Squares of differential operators for a position-dependent mass

(a) On the line, with p = −i d/dx, let H = px²p + p² + x⁴ − x². Enclose E₀, the infimum of ⟨H⟩.
(b) As in (a), with H = px²p + p² + 6x⁴ − x².

Bounds are rounded outwards (lower ones down, upper ones up). Gaps and percentages come from the rounded numbers as printed.

(a) H is real, so take ψ real. Products are reduced by parts: ∫fψψ′ = −½∫f′ψ².

The squares
  ‖x²ψ − (7/10)ψ‖² = ⟨x⁴ − (7/5)x² + 49/100⟩
  ‖xψ′‖² = ⟨px²p⟩
  ‖ψ′ + (3/5)xψ‖² = ⟨p² + (9/25)x² − 3/5⟩
  (1/25)‖xψ‖² = ⟨(1/25)x²⟩
add up to ⟨H − 11/100⟩, so E₀ ≥ 11/100 = 0.11.

Mixing xψ′ into the squares does better:
  ‖x²ψ + xψ′‖² = ⟨px²p + x⁴ − 3x²⟩
  ‖ψ′ + (7/5)xψ‖² = ⟨p² + (49/25)x² − 7/5⟩
  (1/25)‖xψ‖² = ⟨(1/25)x²⟩
These add up to ⟨H − 7/5⟩, so E₀ ≥ 7/5 = 1.4.

The state e^(−2x²/3) has ⟨px²p⟩ = 3/4, ⟨p²⟩ = 2/3, ⟨x⁴⟩ = 27/64 and ⟨x²⟩ = 3/8, so E₀ ≤ 3/4 + 2/3 + 27/64 − 3/8 = 281/192 < 1.464.

So 1.400 ≤ E₀ ≤ 1.464, a gap of 5.3% of the height above the least value of H's Weyl symbol (1.20). Numerically (uncertified) E₀ ≈ 1.4477. On the same scale the lower bounds 0.110 and 1.400 miss it by 111% and 4.0%, and the upper by 1.4%.

(b) The squares
  6‖x²ψ − (3/10)ψ‖² = ⟨6x⁴ − (18/5)x² + 27/50⟩
  ‖xψ′‖² = ⟨px²p⟩
  ‖ψ′ + (8/5)xψ‖² = ⟨p² + (64/25)x² − 8/5⟩
  (1/25)‖xψ‖² = ⟨(1/25)x²⟩
add up to ⟨H − 53/50⟩, so E₀ ≥ 53/50 = 1.06.

Mixing xψ′ into the squares does better:
  6‖x²ψ + (13/32)xψ′ + (1/192)ψ‖² = ⟨(507/512)px²p + 6x⁴ − (29/4)x² − 77/6144⟩
  (5/512)‖xψ′ − (1/50)ψ‖² = ⟨(5/512)px²p + 51/256000⟩
  ‖ψ′ + (5/2)xψ‖² = ⟨p² + (25/4)x² − 5/2⟩
These add up to ⟨H − 7537/3000⟩, so E₀ ≥ 7537/3000 > 2.5123.

The state e^(−5x²/4) has ⟨px²p⟩ = 3/4, ⟨p²⟩ = 5/4, ⟨x⁴⟩ = 3/25 and ⟨x²⟩ = 1/5, so E₀ ≤ 3/4 + 5/4 + 18/25 − 1/5 = 63/25 = 2.52.

So 2.5123 ≤ E₀ ≤ 2.5200, a gap of 0.37% of the height above the least value of H's Weyl symbol (2.06). Numerically (uncertified) E₀ ≈ 2.51994. On the same scale the lower bounds 1.0600 and 2.5123 miss it by 71% and 0.37%, and the upper by 0.0029%.